Density-matrix bounds for H₂SiCHCHSiH₂ as the Si1–C1 bond stretches, (6e, 6o)

The model geometry is planar C2h, with these bond lengths in Å: Si1–C1, Si2–C2 1.77; C1–C2 1.42; Si1–H1, Si2–H6 1.45; Si1–H2, Si2–H5 1.45; C1–H3, C2–H4 1.08. Angles: C2–C1–Si1 126°, H3–C1–Si1 118°, H1–Si1–C1 122°, H2–Si1–C1 124°. Dihedrals: Si2–C2–C1–Si1 180°, C2–C1–Si1–H1 180°. From there Si1–C1 is set to r = 1.5, 1.77, 2.1, 2.6, 3, 3.5 and 4.4 Å, the pieces moving rigidly. At each point H is the Coulomb Hamiltonian of 6 electrons in the 6 natural orbitals of a ¹A′ CASSCF/6-31G solution, with 20 inner orbitals (18 a′, 2 a″) kept full. This finite model is defined by its integrals in double precision, and its lower bounds say nothing about the continuum.

Orbitals at 1.77 Å (Cs labels; main atomic weights):
1 (a′): σ(Si1–C1); C1 2p 42%, Si1 3p 28%
2 (a″): π(Si–C, C–C); C1 2p 41%, C2 2p 34%
3 (a″): π(Si–C); Si2 3p 39%, Si1 3p 33%
4 (a″): π*(Si–C); Si2 3p 41%, Si1 3p 34%
5 (a″): π*(Si–C, C–C); C1 2p 40%, C2 2p 33%
6 (a′): σ*(Si1–C1); Si1 3s 29%, Si1 3p 26%, C1 2p 22%

E(r) is H's lowest singlet eigenvalue, in millihartree (mEh) from −656.821 hartree. The correlation energy will mean its depth below the restricted Hartree–Fock solution of H that is reached from Φ, the closed-shell determinant of these orbitals with most weight in that state. How do the lower bounds hold up along this path, and do MP2 or coupled cluster fall below them?

Energy bounds are rounded outwards (lower ones down, upper ones up), and MP2, CCSD and CCSD(T) energies towards E. The bounds' gaps, and the percentages that follow, come from the printed numbers.

⟨H⟩ is linear in the one- and two-electron density matrices (the moments), so its minimum under conditions that every state obeys is a lower bound, here certified in interval arithmetic. The minimizing moments are called the optimum. With annihilators a, occupations n = a†a and their total N, ⟨B†B⟩ ≥ 0 for any linear combination B of monomials aa (D), a†a† (Q) or a†a (G). For aaa (T1) or a†aa (T2), the three-electron terms cancel in ⟨B†B + BB†⟩ ≥ 0. The moments are spin-invariant, and obey the sum rules ⟨X(N − 6)⟩ = ⟨XS_z⟩ = 0 for X = 1 or a†a.

Full CI gives the trial state Ψ (¹A′), which is numerically exact, so the gaps below are the lower bounds' own slack.
r | natural occupations | weight of Φ | correlation energy | E ≤
1.5 Å | 1.98 1.94 1.84 0.16 0.06 0.02 | 0.88 | 72.7 | −20.793
1.77 Å | 1.97 1.91 1.78 0.22 0.09 0.03 | 0.84 | 85.4 | −85.449
2.1 Å | 1.95 1.90 1.63 0.37 0.10 0.05 | 0.75 | 108 | −60.778
2.6 Å | 1.88 1.84 1.35 0.65 0.16 0.12 | 0.57 | 156 | 4.981
3 Å | 1.87 1.65 1.18 0.82 0.35 0.13 | 0.43 | 198 | 38.728
3.5 Å | 1.87 1.37 1.07 0.93 0.63 0.13 | 0.29 | 225 | 56.277
4.4 Å | 1.86 1.11 1.02 0.98 0.89 0.14 | 0.20 | 240 | 62.479

Lower bounds, with each gap as a share of the correlation energy:
r | DQ | DQG | DQG+T1 | DQG+T1+T2
1.5 Å | −158.7 (190%) | −26.16 (7.4%) | −21.565 (1.1%) | −20.913 (0.17%)
1.77 Å | −291 (241%) | −93.08 (8.9%) | −86.754 (1.5%) | −85.692 (0.28%)
2.1 Å | −408 (322%) | −71.36 (9.8%) | −63.08 (2.1%) | −61.283 (0.47%)
2.6 Å | −544 (352%) | −7.81 (8.2%) | 1.60 (2.2%) | 4.091 (0.57%)
3 Å | −586 (316%) | 26.92 (6.0%) | 35.69 (1.5%) | 37.899 (0.42%)
3.5 Å | −617 (299%) | 47.51 (3.9%) | 54.15 (0.95%) | 55.785 (0.22%)
4.4 Å | −659 (301%) | 57.03 (2.3%) | 61.264 (0.51%) | 62.335 (0.060%)
mean seconds | 0.04 | 0.08 | 0.1 | 0.6

Next is the DQG optimum, uncertified. An eigenvalue is the least value of a condition's mean square over B with coefficients of norm 1 (– if above −10⁻⁵).
r | DQG gap | largest difference from Ψ's occupations | T1 eigenvalue | T2 eigenvalue | gap closed by T1
1.5 Å | 5.367 | 0.012 | −0.0068 | −0.011 | 86%
1.77 Å | 7.631 | 0.020 | −0.0086 | −0.013 | 83%
2.1 Å | 10.582 | 0.010 | −0.014 | −0.019 | 78%
2.6 Å | 12.791 | 0.051 | −0.027 | −0.042 | 74%
3 Å | 11.808 | 0.075 | −0.039 | −0.057 | 74%
3.5 Å | 8.767 | 0.094 | −0.045 | −0.077 | 76%
4.4 Å | 5.449 | 0.070 | −0.046 | −0.086 | 78%

At 1.77 Å, Ψ has the leading weights |222000⟩ 0.839, |220200⟩ 0.078, |211110⟩ 0.043 (digits are occupations of that point's natural orbitals, in order). The DQG optimum violates T2, for example on orbitals 2 [π(Si–C, C–C)], 3 [π(Si–C)], 4 [π*(Si–C)] and 5 [π*(Si–C, C–C)]. Take B₁ = a†₃↓a₄↑a₃↑ and B₂ = a†₃↓a₅↑a₂↑ (braces are anticommutators).
rounded mean of | Ψ | DQG
{B₁†, B₁} = n₃↑(1−n₃↓)n₄↑ + (1−n₃↑)n₃↓(1−n₄↑) = n₃↓ − n₃↑n₃↓ + n₃↑n₄↑ − n₃↓n₄↑ | 0.032 | 0.030
{B₂†, B₂} = n₂↑(1−n₃↓)n₅↑ + (1−n₂↑)n₃↓(1−n₅↑) | 0.007 | 0.002
{B₁†, B₂} = [(1−n₃↓) + n₃↓]a†₃↑a†₄↑a₅↑a₂↑ = a†₃↑a†₄↑a₅↑a₂↑ | −0.013 | −0.015
In the last column the cross term's size exceeds the Cauchy–Schwarz limit √(0.030×0.002) = 0.008. For B = B₁ + 2B₂, ⟨B†B + BB†⟩ = 0.030 + 4×0.002 − 4×0.015 = −0.022, against 0.008 in Ψ. Alone, this 2×2 block gives E ≥ −92.78, closing 3.9% of the gap.

That optimum also violates T1, for example on orbitals 2 [π(Si–C, C–C)], 3 [π(Si–C)], 4 [π*(Si–C)] and 5 [π*(Si–C, C–C)]. Take B₁ = a₅↑a₄↓a₂↑ and B₂ = a₄↓a₄↑a₃↑.
rounded mean of | Ψ | DQG
{B₁†, B₁} = n₂↑n₄↓n₅↑ + (1−n₂↑)(1−n₄↓)(1−n₅↑) = 1 − n₂↑ − n₄↓ − n₅↑ + n₂↑n₄↓ + n₂↑n₅↑ + n₄↓n₅↑ | 0.031 | 0.027
{B₂†, B₂} = n₃↑n₄↑n₄↓ + (1−n₃↑)(1−n₄↑)(1−n₄↓) | 0.007 | 0.003
{B₁†, B₂} = −[n₄↓ + (1−n₄↓)]a†₂↑a†₅↑a₄↑a₃↑ = −a†₂↑a†₅↑a₄↑a₃↑ | 0.013 | 0.015
In the last column the cross term's size exceeds the Cauchy–Schwarz limit √(0.027×0.003) = 0.009. For B = B₁ − 2B₂, ⟨B†B + BB†⟩ = 0.027 + 4×0.003 − 4×0.015 = −0.021, against 0.007 in Ψ. Alone, this 2×2 block gives E ≥ −92.80, closing 3.7% of the gap.

At 2.6 Å, where the DQG gap is largest in mEh, Ψ has the leading weights |222000⟩ 0.575, |220200⟩ 0.249, |121101⟩ 0.047. The DQG optimum violates T2, for example on orbitals 4 [π*(Si1–C1)], 5 [σ*(Si1–C1)] and 6 [π*(C1–C2, Si2–C2)]. Take B₁ = a†₅↓a₆↑a₅↑ and B₂ = a†₅↓a₅↑a₄↑.
rounded mean of | Ψ | DQG
{B₁†, B₁} = n₅↑(1−n₅↓)n₆↑ + (1−n₅↑)n₅↓(1−n₆↑) = n₅↓ − n₅↑n₅↓ + n₅↑n₆↑ − n₅↓n₆↑ | 0.019 | 0.016
{B₂†, B₂} = n₄↑n₅↑(1−n₅↓) + (1−n₄↑)(1−n₅↑)n₅↓ | 0.007 | −0.002
{B₁†, B₂} = −[n₅↑(1−n₅↓) − (1−n₅↑)n₅↓]a†₆↑a₄↑ = −(n₅↑ − n₅↓)a†₆↑a₄↑ | −0.006 | −0.017
The last column's −0.002 for B₂ is already impossible, and the cross term makes it worse. For B = B₁ + B₂, ⟨B†B + BB†⟩ = 0.016 − 0.002 − 2×0.017 = −0.020, against 0.014 in Ψ. Alone, this 2×2 block gives E ≥ −7.26, closing 4.3% of the gap.

That optimum also violates T1, for example on orbitals 2 [σ(Si1–C1)], 4 [π*(Si1–C1)], 5 [σ*(Si1–C1)] and 6 [π*(C1–C2, Si2–C2)]. Take B₁ = a₅↓a₄↑a₂↑ and B₂ = a₆↓a₅↑a₂↑.
rounded mean of | Ψ | DQG
{B₁†, B₁} = n₂↑n₄↑n₅↓ + (1−n₂↑)(1−n₄↑)(1−n₅↓) = 1 − n₂↑ − n₄↑ − n₅↓ + n₂↑n₄↑ + n₂↑n₅↓ + n₄↑n₅↓ | 0.016 | 0.026
{B₂†, B₂} = n₂↑n₅↑n₆↓ + (1−n₂↑)(1−n₅↑)(1−n₆↓) | 0.015 | 0.000
{B₁†, B₂} = [n₂↑ + (1−n₂↑)]a†₄↑a†₅↓a₆↓a₅↑ = a†₄↑a†₅↓a₆↓a₅↑ | −0.006 | −0.017
In the last column B₂ has a mean square of about zero, which by Cauchy–Schwarz leaves no room for such a cross term. For B = B₁ + 2B₂, ⟨B†B + BB†⟩ = 0.026 + 4×0.000 − 4×0.017 = −0.042, against 0.052 in Ψ. Alone, this 2×2 block gives E ≥ −7.57, closing 1.9% of the gap.

At 4.4 Å, Ψ has the leading weights |211110⟩ 0.218, |222000⟩ 0.198, |220200⟩ 0.189. The DQG optimum violates T2, for example on orbitals 2 [σ(Si1–C1)], 3 [π(Si1–C1)], 4 [π*(Si1–C1)] and 5 [σ*(Si1–C1)]. Take B₁ = a†₃↓a₄↑a₂↑ and B₂ = a†₂↓a₅↑a₂↑.
rounded mean of | Ψ | DQG
{B₁†, B₁} = n₂↑(1−n₃↓)n₄↑ + (1−n₂↑)n₃↓(1−n₄↑) = n₃↓ − n₂↑n₃↓ + n₂↑n₄↑ − n₃↓n₄↑ | 0.376 | 0.437
{B₂†, B₂} = n₂↑(1−n₂↓)n₅↑ + (1−n₂↑)n₂↓(1−n₅↑) | 0.166 | 0.055
{B₁†, B₂} = −[n₂↑ + (1−n₂↑)]a†₂↓a†₄↑a₅↑a₃↓ = −a†₂↓a†₄↑a₅↑a₃↓ | 0.239 | 0.208
In the last column the cross term's size exceeds the Cauchy–Schwarz limit √(0.437×0.055) = 0.155. For B = B₁ − 2B₂, ⟨B†B + BB†⟩ = 0.437 + 4×0.055 − 4×0.208 = −0.175, against 0.084 in Ψ. Alone, this 2×2 block, the better of two tried, gives E ≥ 57.37, closing 6.2% of the gap.

MP2, CCSD (iterated from the CISD amplitudes) and CCSD(T) are floating-point values for the same H, on the restricted Hartree–Fock solution that Φ relaxes to. A value below a lower bound is marked with the first rung that shows it. A – means that the method was not run, the reference being too poor, or did not converge. A ? means that the printed bounds do not decide. Unmarked values lie above E.
r | HOMO–LUMO gap (hartree) | MP2 | CCSD | CCSD(T)
1.5 Å | 0.33 | 5.7 | −20.625 | −20.793 ?
1.77 Å | 0.28 | −53.4 | −85.502 ? | −85.69 ?
2.1 Å | 0.23 | −19.2 | −61.13 ? | −61.56 < DQG+T1+T2
2.6 Å | 0.17 | 63.6 | 2.3 < DQG+T1+T2 | −0.4 < DQG+T1
3 Å | 0.14 | 161.2 | 33.2 < DQG+T1 | −74.4 < DQG
3.5 Å | 0.16 | 256.4 | – | –
4.4 Å | 0.18 | 282.3 | – | –
CCSD(T) is below this H's exact energy at 2.1 Å, 2.6 Å and 3 Å, at 3 Å by at least 37.899 − (−74.4) = 112.299 mEh (57% of the correlation energy). CCSD is below this H's exact energy at 2.6 Å and 3 Å, at 3 Å by at least 37.899 − 33.2 = 4.699 mEh (2.4% of the correlation energy).

One point's lower bound and another's upper bound enclose E(4.4 Å) − E(1.77 Å), which the trial energies put at 147.928.
conditions | at least | at most | width over that
DQG | 57.03 − (−85.449) = 142.479 | 62.479 − (−93.08) = 155.559 | 8.8%
DQG+T1 | 61.264 − (−85.449) = 146.713 | 62.479 − (−86.754) = 149.233 | 1.7%
DQG+T1+T2 | 62.335 − (−85.449) = 147.784 | 62.479 − (−85.692) = 148.171 | 0.26%
DQG proves that 1.77 Å is the lowest of these points in this orbital space, whereas DQ cannot rule out 1.5 Å, 2.1 Å, 2.6 Å, 3 Å, 3.5 Å or 4.4 Å.